Bounds on the magnetization curve of the mixed-spin (1, 1/2) Heisenberg antiferromagnet on the rhombus-decorated trellis lattice, J = (3/4, 1, 1)

Spins 1 (A and D sites) and 1/2 (B and C sites) sit on the infinite trellis lattice with every bond replaced by two paths of two bonds. Its 2D cell has twelve sites (A1, A2, B1 to B4, C1 to C4, D1, D2), and B1(1,0) is B1 shifted by (1,0) cells. Each cell's 20 bonds form three symmetry classes:
class 1, J₁ = 3/4: A1–B1, A1–B1(1,0), A1–B2, A1–B2(−1,0), A2–B3, A2–B3(1,0), A2–B4, A2–B4(1,0) (making one-dimensional strands)
class 2, J₂ = 1: A1–C1, A1–C2, A1–C3, A1–C4(1,0), A2–C1(−1,0), A2–C2, A2–C3, A2–C4 (making one-dimensional strands)
class 3, J₃ = 1: A1–D1(0,1), A1–D2(0,1), A2–D1, A2–D2 (making squares)
H = Σ J Sᵢ·Sⱼ − h Σ Sᶻᵢ counts each bond once, with ħ = 1. Bound the ground-state energy per site e at every h ≥ 0, and the field h* at which all spins become polarized.

Decimal bounds and ranges are rounded outwards (lower ends down, upper ends up). Gaps and the trial energy's size come from the rounded bounds.

Let c₁, c₂, c₃ be the mean of ⟨S·S⟩ over each class, and m that of ⟨Sᶻ⟩, which by site letter is m = (1/6)m(A) + (1/3)m(B) + (1/3)m(C) + (1/6)m(D). Then e = (1/2)c₁ + (2/3)c₂ + (1/3)c₃ − hm. A piece with total spin T has Tᶻ ≤ T, so any rising line under its levels, plotted against T, is an operator inequality in Tᶻ. Averaged over the piece's symmetry copies, it holds for these means in any state. S₁, S₂, … are a piece's spins as listed, and a sum of spins shares its letter with its quantum number.

The bond B1–A1 has levels −1, 1/2 at T = 1/2, 3/2, so c₁ ≥ max[−1, (3/2)m(A) + (3/2)m(B) − 7/4].
The bond C1–A1 likewise gives c₂ ≥ max[−1, (3/2)m(A) + (3/2)m(C) − 7/4].
The bond A1–D1(0,1) has levels −2, −1, 1 at T = 0, 1, 2, so c₃ ≥ max[−2, m(A) + m(D) − 2, 2m(A) + 2m(D) − 3].
(a) On the four-arm star {A1, B1, C1, C2, D1(0,1)}, K = S₂+S₃+S₄+S₅ and T = S₁+K give S₁·K = (1/2)T(T+1) − (1/2)K(K+1) − 1. Its lowest level for each T is −5/2, −7/2, −1, 5/2 at T = 1/2, 3/2, 5/2, 7/2, and Tᶻ averages to m(A) + m(B) + 2m(C) + m(D). So
  c₁ + 2c₂ + c₃ ≥ max[−7/2, (5/2)m(A) + (5/2)m(B) + 5m(C) + (5/2)m(D) − 29/4, (7/2)m(A) + (7/2)m(B) + 7m(C) + (7/2)m(D) − 39/4].
(b) On the eight-arm star {A1, B1, B2, C1, C2, C3, B1(1,0), B2(−1,0), C4(1,0)}, K = S₂+…+S₉ and T = S₁+K give S₁·K = (1/2)T(T+1) − (1/2)K(K+1) − 1. Its lowest level for each T is −2, −3, −4, −5, −1, 4 at T = 0, 1, 2, 3, 4, 5, and Tᶻ averages to m(A) + 4m(B) + 4m(C). So
  4c₁ + 4c₂ ≥ max[−5, 4m(A) + 16m(B) + 16m(C) − 17, 5m(A) + 20m(B) + 20m(C) − 21].
(c) On the six-arm star {A1, B1, B2, B1(1,0), B2(−1,0), D1(0,1), D2(0,1)}, K = S₂+…+S₇ and T = S₁+K give S₁·K = (1/2)T(T+1) − (1/2)K(K+1) − 1. Its lowest level for each T is −2, −3, −4, −5, −1, 4 at T = 0, 1, 2, 3, 4, 5, and Tᶻ averages to m(A) + 4m(B) + 2m(D). So
  4c₁ + 2c₃ ≥ max[−5, 4m(A) + 16m(B) + 8m(D) − 17, 5m(A) + 20m(B) + 10m(D) − 21].

Minimizing e under these, with c₁ ≤ 1/2, c₂ ≤ 1/2, c₃ ≤ 1, |m(A)| ≤ 1, |m(B)| ≤ 1/2, |m(C)| ≤ 1/2 and |m(D)| ≤ 1, gives a broken line:
h | optimal c₁, c₂, c₃ | optimal m(A), m(B), m(C), m(D) | e ≥
0 to 11/2 | −1/2, −3/4, −3/2 | 0, 1/2, 1/4, 1/2 | −5/4 − (1/3)h
11/2 to 15/2 | 0, −1/4, −1/2 | 1/2, 1/2, 3/8, 3/4 | −1/3 − (1/2)h
above 15/2 | 1/2, 1/2, 1 | 1, 1/2, 1/2, 1 | 11/12 − (2/3)h
As e is concave in h, and its slope is at least −2/3, only the corners need proof, each by a positive combination of the inequalities:
  h = 0: e = (5/18)(c₁ + 2c₂ + c₃) + (1/9)(c₁ + c₂) + (1/18)(2c₁ + c₃) ≥ −35/36 − 5/36 − 5/36 = −5/4
  h = 11/2: e = (1/4)(−m(B)) + (5/36)(2c₁ + 4c₂ + 2c₃ − 5m(A) − 5m(B) − 10m(C) − 5m(D)) + (1/9)(c₁ + c₂ − m(A) − 4m(B) − 4m(C)) + (1/18)(2c₁ + c₃ − 2m(A) − 8m(B) − 4m(D)) ≥ −1/8 − 145/72 − 17/36 − 17/36 = −37/12
  h = 15/2: e = (5/12)(−m(B)) + (5/36)(2c₁ + 4c₂ + 2c₃ − 7m(A) − 7m(B) − 14m(C) − 7m(D)) + (1/36)(4c₁ + 4c₂ − 5m(A) − 20m(B) − 20m(C)) + (1/36)(4c₁ + 2c₃ − 5m(A) − 20m(B) − 10m(D)) ≥ −5/24 − 65/24 − 7/12 − 7/12 = −49/12

Trial states give upper bounds. In the cone state the spins have azimuth 0° at A1, 0° at A2, 180° at B1, 180° at B2, 180° at B3, 180° at B4, 180° at C1, 180° at C2, 180° at C3, 180° at C4, 180° at D1, 180° at D2 in every cell, and one polar angle θ. So e ≤ −(11/12) sin²θ + (11/12) cos²θ − (2/3)h cos θ, which is least at cos θ = (2/11)h, up to 1.
State 1 has A1 and A2 down and the rest up: c₁ = −1/2, c₂ = −1/2, c₃ = −1 and m = 1/3, so e ≤ −11/12 − (1/3)h.
State 2 has all spins up: c₁ = 1/2, c₂ = 1/2, c₃ = 1 and m = 2/3, so e ≤ 11/12 − (2/3)h.

The pieces are added one at a time below. Gaps are relative to 0.916, the size of the trial energy at h = 0. The last column is what the inequalities allow once e is at most the trial energy, before that is rounded.
h | e ≥ from bonds | with (a) | with (b) | with (c) | e ≤ | gap | m over its saturated value
0 | −1.834 | −1.334 | −1.334 | −1.250 | −0.916 (state 1) | 36% | ≤ 0.60
2 | −2.500 | −2.000 | −2.000 | −1.917 | −1.583 (state 1) | 36% | 0.25 to 0.65
4 | −3.500 | −2.667 | −2.667 | −2.584 | −2.250 (state 1) | 36% | 0.37 to 0.79
6 | −4.500 | −3.500 | −3.445 | −3.334 | −3.083 (state 2) | 27% | 0.45 to 1.00

Above h = 15/2 the lower bound equals the polarized state's energy, so h* ≤ 15/2. The cone is lower than that state up to h = 11/2. Small tilts εu, with u = 8, 8, −2, −2, −2, −2, −3, −3, −3, −3, −3, −3 on A1, A2, B1, B2, B3, B4, C1, C2, C3, C4, D1, D2, do better. As Σ(uᵢ − uⱼ)² is 800, 968 and 484 by class, they change a cell's energy by ε²/2 times hΣSᵢuᵢ² − ΣJSᵢSⱼ(uᵢ − uⱼ)² = 172h − 1268, which is negative for h < 317/43. So 7.372 ≤ h* ≤ 7.500.